Bounds on ground-state correlations in the extended Hubbard model on the lonsdaleite lattice at n = 1

Spin-½ electrons move on an infinite three-dimensional lattice with sites A, B, C and D in each cell. Each cell's bonds, with the far end's cell offset in brackets, are of two types:
  α: A–B, C–D
  β: B–C, C–B(1,0,0), C–B(0,1,0), D–A(0,0,1), D–A(1,0,1), D–A(0,1,1)
Each site has four bonds.

  H = Σ_bonds [−t T_ij + V q_i q_j] + Σ_sites (U/2) q_i²,

with T_ij = Σ_σ (c†_iσ c_jσ + h.c.) and q_i = n_i − 1. Here t = 1, V = 1 and U = 1. There is n = 1 electron per site, and e is the ground-state energy per site. What can be proved about ⟨q(A000)²⟩ and ⟨q(B000) q(C000)⟩ and about other local means, in any ground state averaged over the translations and point symmetries of H? Sites are named by position, so B100 is site B of cell (1,0,0).

Bounds and proved ranges are rounded outwards (lower ends down, upper ends up). Percentages and ratios come from the printed numbers.

Averaging also over spin rotations and the particle–hole symmetry changes none of the means bounded here. The state's expectation values (moments) have the given density, and obey four more kinds of constraint. Minimizing and maximizing a mean over all symmetric moments that do so is a semidefinite program, whose dual certifies the range.

Positivity: ⟨O†O⟩ ≥ 0 for every O on one bond, and for all linear combinations of the following. Operators are taken from windows: those of radius 0 to 2, counted in bonds, around the sites A000 B000 C000 hold 3, 11 and 33 sites. The largest supplies c_i; b_i. That of radius 1 supplies S_i; {n_i, n_i²}; c_i c_i; c†_i c_j; c_i c_j; q_i c_j; S_i c_j; c†_i c_j c_j; S_i S_j. Here a pair i, j is a bond; b_iσ = (2n_i,−σ − 1)c_iσ; S is the spin. Adjoints and all spin components are included. These involve 726 moments and give e ≥ −2.1877.

Energy: a ground state lies below every trial state. Uncorrelated sites, filled at random so as to minimize just the on-site terms, have energy 0. A Hartree–Fock state (densities that differ by up to 1.62 on equivalent sites) gives e ≤ −2.1120. Separate rods holding 3/4 of the bonds, in matrix-product states of bond dimension 50, give e ≤ −1.9165. So the moments' energy is held below −2.1120.

Stationarity: ⟨[H, O]⟩ = 0 for every number-conserving O. A search among O of low degree gave seven independent equations with no new moments, raising the bound to −2.1874.

Stability: the state is a ground state of H − μN for some chemical potential μ, so ⟨O†[H − μN, O]⟩ ≥ 0. This is imposed for linear combinations of one-site operators from the window of radius 1. Particle–hole symmetry allows μ = 0, so they may add or remove particles. For Hermitian O it is the sum rule ⟨[O, [H, O]]⟩ ≥ 0:
  O = q(A001) gives ⟨T(A001,B001)⟩ + 3⟨T(D000,A001)⟩ ≥ 0.

The table has the proved ranges as constraints are added, and then as some are weakened again.
constraints | ⟨q(A000)²⟩ | ⟨q(B000) q(C000)⟩ | seconds
single bonds and energy | 0.067 to 0.994 | −0.994 to 0.272 | <0.1
positivity and energy | 0.614 to 0.907 | −0.840 to −0.380 | 2
+ stationarity | 0.642 to 0.881 | −0.816 to −0.391 | 2
+ stability | 0.642 to 0.881 | −0.816 to −0.391 | 3
no energy ceiling | 0.238 to 0.988 | −0.908 to 0.034 | 3
no energy ceiling and no stability | 0.000 to 1.000 | −0.908 to 1.000 | 2
For ⟨q(A000)²⟩, stationarity narrows the range by 18%. With no ceiling it is 3.1 times as wide, and there stability cuts 25% of the range. For ⟨q(B000) q(C000)⟩, stationarity narrows the range by 7.6%. With no ceiling it is 2.2 times as wide, and there stability cuts 51% of the range.

With all constraints, and P_ij = c†_i↑ c†_i↓ c_j↓ c_j↑ + h.c., the proved ranges are these, beside uncertified values.
mean | bonds apart | proved range | best trial state
⟨q(A000)²⟩ | 0 | 0.642 to 0.881 | 0.826
⟨T(B000,C000)⟩ | 1 | 0.430 to 0.864 | 0.569
⟨T(A000,B000)⟩ | 1 | 0.264 to 0.996 | 0.571
⟨S(B000)·S(C000)⟩ | 1 | −0.087 to −0.004 | −0.030
⟨S(A000)·S(B000)⟩ | 1 | −0.111 to 0.013 | −0.031
⟨S(B000)·S(B010)⟩ | 2 | −0.060 to 0.083 | −0.0004
⟨S(A000)·S(C000)⟩ | 2 | −0.074 to 0.074 | −0.0004
⟨q(B000) q(C000)⟩ | 1 | −0.816 to −0.391 | −0.693
⟨q(A000) q(B000)⟩ | 1 | −0.825 to −0.345 | −0.693
⟨q(A000) q(C000)⟩ | 2 | 0.250 to 0.795 | 0.652
⟨q(B000) q(B010)⟩ | 2 | 0.290 to 0.800 | 0.652
⟨P(A000,B000)⟩ | 1 | −0.213 to 0.318 | 0.041
⟨P(B000,C000)⟩ | 1 | −0.135 to 0.252 | 0.041

The sign of the spin correlation is antiferromagnetic for ⟨S(B000)·S(C000)⟩, and left open for ⟨S(A000)·S(B000)⟩, ⟨S(B000)·S(B010)⟩ and ⟨S(A000)·S(C000)⟩. The energy itself is known to 3.6% of the 2.1120 gained over the uncorrelated sites: −2.1874 ≤ e ≤ −2.1120.